Temple and Schur bounds for Cr₃ as a triangle

All 3 sites are Cr³⁺ (s = 3/2). H = Σ J Sᵢ·Sⱼ over 3 bonds (model values, cm⁻¹):
J = 16 on 2–3
J = 12 on 1–2
J = 11 on 1–3
Bound E(S), the lowest energy of total spin S, and find the ground state's spin.

Bounds are rounded outwards (lower ones down, upper ones up), and the terms of Schur's sum are rounded up. Errors and differences come from the printed numbers.

With S(…) summing spins, H is H₀ = 16 S₂·S₃ + 11 S₁·S(2,3) plus V = S₁·S₂. If S(2,3) has spin a, H₀ has Kambe's levels ε = 2.5 a(a+1) + 5.5 S(S+1) − 80.625. Also S₁·S₂ ≥ −(3/2)×(3/2 + 1) = −3.75.

By Weyl, a sector's nth level is at least its nth ε − 3.75; ρ is this bound for n = 2. Its first Kambe state has ⟨H⟩ = η ≥ E, where each bond of V adds J × projection factors × the dot product of the groups it joins. V's squared elements w to other states follow from 6j symbols, and only nonzero ones are listed. Temple gives E ≥ η − Σw/(ρ − η) if η < ρ. The Schur complement gives E ≥ L if L < ρ and Σ w/(ε − 3.75 − L) ≤ η − L.

S = 3/2, 4 multiplets: a = 0 at ε = −60, 1 at −55, 2 at −45, 3 at −30.
  η = −60 + 0 = −60, and ρ = −58.75.
  To a = 1 at −55: w = 75/16 = 4.6875
  Temple: E ≥ −60 − 4.6875/1.25 ≥ −63.750.
  Schur: L = −61.629 works, as 4.6875/2.879 ≤ 1.6282 ≤ 1.629.

S = 1/2, 2 multiplets: a = 1 at ε = −71.5, 2 at −61.5.
  η = −71.5 + 1×(1/2)×(−5/2) = −72.75, and ρ = −65.25.
  To a = 2 at −61.5: w = 3/4 = 0.75
  Temple: E ≥ −72.75 − 0.75/7.5 ≥ −72.850.
  Schur: L = −72.849 works, as 0.75/7.599 ≤ 0.0987 ≤ 0.099.

Diagonalization certifies −60.89639 ≤ E(3/2) ≤ −60.89638. Errors from that upper end, relative to η − E ≈ −60 + 60.89638 = 0.89638, with Schur and Ritz keeping the lowest Kambe states exactly:
  Weyl: ≥ −63.75 (318%)
  Temple: ≥ −63.750 (318%)
  1 state: ≥ −61.629 (82%), ≤ −60 (100%)
  2 states: ≥ −60.9009 (0.50%), ≤ −60.872 (2.7%)
  3 states: ≥ −60.89639 (<0.01%), ≤ −60.89633 (<0.01%)
With the true second level, about −54.873, in place of ρ, Temple's formula would give −60 − 4.6875/5.127 ≈ −60.914, an error of 2.0%.

For other spins Weyl gives E(5/2) ≥ −31.25 from a = 1, E(7/2) ≥ 17.25 from a = 2, E(9/2) ≥ 81.75 from a = 3. So S = 1/2 is lowest, by between −60.89639 + 72.75 = 11.85361 and −60.89638 + 72.849 = 11.95262 cm⁻¹.